Hydrogen in a hard sphere with a field gradient

In atomic units and without spin, H = ½p² − 1/r − 9(2z² − x² − y²) in the continuum ball r < 1, with ψ = 0 at its wall. Enclose E, the lowest level with L_z = 0 and even parity in z. Levels are counted within that sector.

Bounds are rounded outwards (lower ones and floors down, upper ones up). Gaps come from the printed numbers.

Split off U = −9(2z² − x² − y²), which is at least −18 in the ball. The rest separates, and local energies bound its first levels:
level | orbital | at least | with U = −18
1 | 1s | 2.37 | −15.63
2 | 3d | 14.96 | −3.04
3 | 2s | 16.57 | −1.43
4 | 5g | 32.03 | 14.03

Try f = (1 − r)Y(0, 0), where Y(ℓ, m) are normalized spherical harmonics with Condon–Shortley signs.
  (2z² − x² − y²)Y(0, 0) = r²[(2√5/5)Y(2, 0)], and ⟨r²⟩ = 2/7.
With ⟨½p²⟩ = 5 and ⟨1/r⟩ = 5/2, E ≤ 5 − 2.5 ≤ 2.50, and the variance is 11.46. Temple's bound E ≥ ⟨H⟩ − variance/(ρ − ⟨H⟩) needs a floor ρ under level 2 but above ⟨H⟩, and −3.04 is too low.

To raise it, replace U by sU − 18(1 − s), so that every level rises with s. A floor ρ for one level then stays valid at larger s. There, each negative root of (H − ρ)v = μ(H − ρ)²v in a basis gives a floor ρ + 1/μ for one of the levels below (Lehmann). With 56 polynomials, and each s chosen beforehand from their Ritz values:
s | floor used | new floors, from level 1 | seconds, given the matrices
0.75 | 14.03 for level 4 | −2.46, 7.79, 12.87 | 0.003
1 | 12.87 for level 3 | 1.75, 11.30 | 0.004
With ρ = 11.30 as the floor for level 2, the single function f gives about 2.500 − 11.46/8.8, so E ≥ 1.1. Four orthogonal functions, each normalized, do better:
function | row of H | row of H² | coefficient
(1 − r)Y(0, 0) | 2.500, 1.323, −2.777, 0 | 17.714, 47.850, −51.055, −23.501 | 50
(1 − r)(r − 1/2)Y(0, 0) | 1.323, 17.500, −2.939, −2.031 | 47.850, 460.764, −115.304, −168.010 | −5
r²(1 − r)Y(2, 0) | −2.777, −2.939, 13.882, 5.928 | −51.055, −115.304, 345.583, 727.163 | 6
r²(1 − r)(r − 7/10)Y(2, 0) | 0, −2.031, 5.928, 44.036 | −23.501, −168.010, 727.163, 3594.397 | −1
That mixture has ⟨H⟩ ≈ 4988.482/2562 ≈ 1.947, ⟨H²⟩ ≈ 16143.769/2562 ≈ 6.301 and variance 2.51, so 1.67 ≤ E ≤ 1.95.

Lehmann's lower bound is Temple's for the best mixture. Here it and Ritz's upper bound use polynomials in r, x, y and z that vanish at the wall, and Δ ≈ 9.55 is the distance to level 2.
degree | functions | Lehmann from 11.30 | Ritz | gap/Δ | seconds, given the matrices
1 | 1 | 1.1 | 2.6 | 0.16 | 0.005
2 | 2 | 1.62 | 2.39 | 0.081 | 0.003
3 | 4 | 1.69 | 1.83 | 0.015 | 0.005
4 | 6 | 1.749 | 1.780 | 0.0032 | 0.003
5 | 9 | 1.7510 | 1.7558 | 5.0e-4 | 0.005
7 | 16 | 1.75163 | 1.75180 | 1.8e-5 | 0.005
9 | 25 | 1.7517181 | 1.7517266 | 8.9e-7 | 0.004
The first floor, −3.04, is below E itself.

The best function has ⟨2z² − x² − y²⟩ ≈ 0.158 (f has 0), and its largest weights are 0.9409 on Y(0, 0), 0.0582 on Y(2, 0), 8.7e-4 on Y(4, 0) and 5.4e-6 on Y(6, 0) (uncertified).

Scaling the applied field:
factor | steps in s | level 2's floor before | after | lower | upper
0.1 | 1 | 13.16 | 14.47 | 2.3689 | 2.3690
0.3 | 1 | 9.56 | 14.03 | 2.3270 | 2.3271
0.7 | 1 | 2.36 | 12.49 | 2.0930 | 2.0931
1 | 2 | −3.04 | 11.30 | 1.7517 | 1.7518
1.3 | 3 | −8.44 | 10.15 | 1.2246 | 1.2247